Seven quantum particles joined as a network of 18 bonds: bounds from springs

Seven distinguishable particles of mass 1 move in the three-dimensional continuum at zero total momentum. They are bonded along 12, 13, 14, 16, 17, 23, 24, 25, 26, 27, 34, 35, 45, 46, 47, 56, 57, 67, and H = Σpᵢ²/2mᵢ + Σ_bonds v(r), with ħ = 1. Bound the ground-state energy E for v = −1/√r and v = r³.

Bounds are rounded outwards (lower ones down, upper ones up), and the constants in their formulas in the safe direction. Percentages come from the printed numbers.

If the kinetic energy is at least Σap², with each p conjugate to its bond, then E is at least the sum of the lowest levels e(a) of ap² + v. The naive split divides each particle's 1/2m equally among its bonds. Any springs kr²/2 on the bonds give a split that wastes nothing: if their ground state has ⟨r²⟩ = (3/2)D on a bond, then a = kD²/2 and p = Σₗ⟨rₗ·r⟩pₗ/⟨r²⟩ (optimized Hall–Post). In the tables D, a and e are rounded down in turn, and sums count each bond of a row. For k = 1 the normal modes' z = ω² solve (z − 4)(z − 5)(z − 6)(z − 7)³ = 0, and are 4, 5, 6, 7, 7, 7, so Σω = ΣD ≈ 14.62.
bonds | naive a | D | a
12, 14, 25, 45 | 1/10 + 1/12 = 11/60 | 0.790553 | 0.312487
13, 35 | 1/10 + 1/8 = 9/40 | 0.871910 | 0.380113
16, 17, 56, 57 | 1/10 + 1/10 = 1/5 | 0.826034 | 0.341166
23, 34 | 1/12 + 1/8 = 5/24 | 0.837285 | 0.350523
24 | 1/12 + 1/12 = 1/6 | 0.755928 | 0.285713
26, 27, 46, 47 | 1/12 + 1/10 = 11/60 | 0.791410 | 0.313164
67 | 1/10 + 1/10 = 1/5 | 0.816496 | 0.333332

For v = −1/√r, scaling gives e(a) ≥ −0.438042/a^(1/3). The best springs obey k ∝ 1/D^(5/4), solved by iteration (0.06 s) and rounded.
bond | naive e | e at k = 1 | tuned k | D | a | e
12 (×4) | −0.772 | −0.64552 | 0.92 | 0.83540 | 0.32103 | −0.63974
13 (×2) | −0.721 | −0.60471 | 0.77 | 0.96273 | 0.35683 | −0.61759
16 (×4) | −0.750 | −0.62690 | 0.86 | 0.88175 | 0.33431 | −0.63116
23 (×2) | −0.739 | −0.62127 | 0.83 | 0.91077 | 0.34424 | −0.62503
24 | −0.796 | −0.66508 | 1 | 0.78266 | 0.30627 | −0.64986
26 (×4) | −0.772 | −0.64505 | 0.93 | 0.82935 | 0.31983 | −0.64054
67 | −0.750 | −0.63177 | 0.88 | 0.86548 | 0.32958 | −0.63416
Summing over bonds gives E ≥ −13.642 (naive), −11.41869 (k = 1) and −11.41502 (tuned k). Parabolas α + 0.0925 kr²/2 that touch v lie above it, so envelope theory gives Σα + (3/2)Σω ≤ −15.660 + 20.598 × √0.0925, and E ≤ −9.395. A Gaussian with variances sD has ⟨H⟩ ≤ 5.1494/s − 16.056/s^(1/4), so E ≤ −11.082 at s = 1.39. Write it as exp(−ρ²/4s). Any function of this hyperradius ρ sees at most −1.1444∇² − 32.486/√ρ in 18 dimensions, the operator that reproduces those terms, so E ≤ −11.142.
Thus −11.41502 ≤ E ≤ −11.142. Relative to the best upper bound, the three splits fall short by 22%, 2.5% and 2.5%, and the envelope misses by 16%. Tuning the springs closes 1% of the gap left at k = 1.

For v = r³, scaling gives e(a) ≥ 3.45056 a^(3/5). The best springs obey k ∝ √D, solved by iteration (0.06 s) and rounded.
bond | naive e | e at k = 1 | tuned k | D | a | e
12 (×4) | 1.246 | 1.71707 | 0.96 | 0.803843 | 0.310158 | 1.70938
13 (×2) | 1.409 | 1.93124 | 1 | 0.878103 | 0.385532 | 1.94771
16 (×4) | 1.313 | 1.80996 | 0.98 | 0.837142 | 0.343395 | 1.81704
23 (×2) | 1.346 | 1.83958 | 0.98 | 0.846885 | 0.351434 | 1.84245
24 | 1.177 | 1.62722 | 0.94 | 0.772667 | 0.280596 | 1.60967
26 (×4) | 1.246 | 1.71930 | 0.96 | 0.805951 | 0.311787 | 1.71476
67 | 1.313 | 1.78490 | 0.97 | 0.829026 | 0.333332 | 1.78490
Summing over bonds gives E ≥ 23.220 (naive), 31.93908 (k = 1) and 31.93961 (tuned k). Parabolas α + 2.68 kr²/2 that touch v lie below it, so envelope theory gives Σα + (3/2)Σω ≥ −5.871 + 21.614 × √2.68, and E ≥ 29.512. A Gaussian with variances sD has ⟨H⟩ ≤ 5.40367/s + 86.0389 s^(3/2), so E ≤ 32.047 at s = 0.281. Functions of its hyperradius see at most −1.20082∇² + 1.08227 ρ³ in 18 dimensions, so E ≤ 32.020.
Thus 31.93961 ≤ E ≤ 32.020. Relative to the best upper bound, the three splits fall short by 27%, 0.25% and 0.25%, and the envelope misses by 7.8%. Tuning the springs closes under 1% of the gap left at k = 1.